Bounds on the addition energy of a wheel with 7 spokes in the Hubbard model

The eight sites have one orbital each, and the 14 bonds are 1–2–…–8, 1–7, 1–8, 2–8, 3–8, 4–8, 5–8 and 6–8. The Hamiltonian is H = −t Σ hᵢⱼ + U Σ nᵢ↑nᵢ↓, where hᵢⱼ = Σσ (c†ᵢσ cⱼσ + h.c.) hops along a bond. Here t = 1 and U = 6, so energies are in units of t.

E(N) is the lowest energy of this finite lattice model with N electrons and any spin. We bound Δ = E(11) + E(9) − 2E(10).

Bounds are rounded outwards (lower ones down, upper ones up). Differences and percentages come from the printed numbers.

The one-electron levels are −3.8284, −1.2470 (twice), 0.4450 (twice), 1.8019 (twice) and 1.8284, so 10 free electrons close a shell below a gap of 1.3569.

energy | N = 9 | N = 10 | N = 11 | second difference
free electrons | −11.3098 | −10.8648 | −9.0629 | 1.3569
least interaction energy | 6 | 12 | 18 | 0
best determinant found (upper bounds) | 1.323 | 6.301 | 11.678 | 0.399
Lanczos vector (upper bounds) | 0.277 | 5.106 | 10.912 | 0.977

The Lanczos vectors have spins 1/2, 0 and 1/2. To prove Δ > 0, lower bounds on E(9) and E(11) must add up to more than 2×(5.106) = 10.212. For each N we minimize ⟨H⟩ over moments for which ⟨A†B⟩ is a positive semidefinite matrix and ⟨A†(Σnᵢ − N)⟩ = 0, averaging over the 14 permutations of the sites that preserve H, and verify the dual solution in interval arithmetic. For N = 9 and 11 every multiplet has a member with total Sᶻ = ½, so that is fixed too. At odd N, operators that lead to an impossible sector are set to annihilate the state. Rung 0 draws A and B from 1, cᵢσ, nᵢ, nᵢ↑nᵢ↓, cᵢ↑cᵢ↓ and the spins Sᵢ, and each later rung adds a family, all together with adjoints, spin-rotated images and i ↔ j.

rung | added | most moments | seconds | E(9) ≥ | E(10) ≥ | E(11) ≥ | Δ ≥ | Δ ≤
0 | – | 49 | 0.1 | −4.945 | 1.500 | 8.951 | −6.206 | 8.189
1 | nᵢ↓cᵢ↑ on the 8 sites | 67 | 0.2 | −1.513 | 3.596 | 9.948 | −1.777 | 3.997
2 | Sᶻᵢcⱼ↑ + S⁻ᵢcⱼ↓ on the 14 bonds | 178 | 0.6 | −0.584 | 4.510 | 10.525 | −0.271 | 2.169
3 | Sᶻᵢcₖ↑ + S⁻ᵢcₖ↓ on the 14 pairs i, k two bonds apart | 370 | 2.2 | −0.370 | 4.785 | 10.674 | 0.092 | 1.619
4 | c†ᵢσ cⱼσ′ and cᵢσ cⱼσ′ on the 14 bonds | 477 | 3.3 | −0.337 | 4.791 | 10.685 | 0.136 | 1.607
5 | Sᵢ×Sⱼ on the 14 bonds | 514 | 4.1 | −0.336 | 4.791 | 10.688 | 0.140 | 1.607
6 | Sᶻᵢ(nⱼ↓ − ½)cⱼ↑ + S⁻ᵢ(nⱼ↑ − ½)cⱼ↓ on the 14 bonds | 737 | 8.2 | −0.227 | 4.907 | 10.761 | 0.322 | 1.375
7 | nᵢcⱼ↑ on the 14 bonds | 1004 | 14 | −0.200 | 4.933 | 10.781 | 0.369 | 1.323

Rung 3 is the first to prove Δ > 0. By the last, 10 electrons are favoured over both 9 and 11 for every chemical potential between 5.106 + 0.200 = 5.306 and 10.781 − 5.106 = 5.675. The last brackets on the three energies are 0.477, 0.173 and 0.131 wide, which makes that on Δ 0.954 wide, or 98% of the trial states' |Δ|.

Rung 7 gives these bounds when it is told less about the sector.

rung 7 with | E(9) ≥ | E(10) ≥ | E(11) ≥ | Δ ≥ | Δ ≤
no condition on Sᶻ | −0.229 | 4.933 | 10.762 | 0.321 | 1.323
only ⟨Σnᵢ⟩ = N | −0.229 | 4.933 | 10.760 | 0.319 | 1.323

These are some of the last rung's uncertified moments, with the symmetry-averaged trial states' in brackets.

moment | N = 9 | N = 10 | N = 11
⟨n₁⟩ | 1.131 (1.137) | 1.267 (1.270) | 1.387 (1.387)
⟨n₈⟩ | 1.081 (1.039) | 1.129 (1.109) | 1.289 (1.287)
Σ⟨nᵢ↑nᵢ↓⟩ | 1.355 (1.388) | 2.237 (2.265) | 3.119 (3.135)

Around other electron numbers, rung 7 gives:

N | E(N) ≥ | E(N) ≤ | Δ ≥ | trial Δ | Δ ≤
6 | −8.634 | −8.519 | – | – | –
7 | −7.088 | −6.856 | 0.627 | 1.197 | 1.661
8 | −4.451 | −3.996 | 0.704 | 1.413 | 2.323
9 | −0.200 | 0.277 | −0.072 | 0.556 | 1.510
10 | 4.933 | 5.106 | 0.369 | 0.977 | 1.323
11 | 10.781 | 10.912 | 0.505 | 0.842 | 1.104
12 | 17.396 | 17.560 | 0.228 | 0.360 | 0.688
13 | 24.567 | 24.568 | 0.629 | 0.794 | 0.796
14 | 32.369 | 32.370 | – | – | –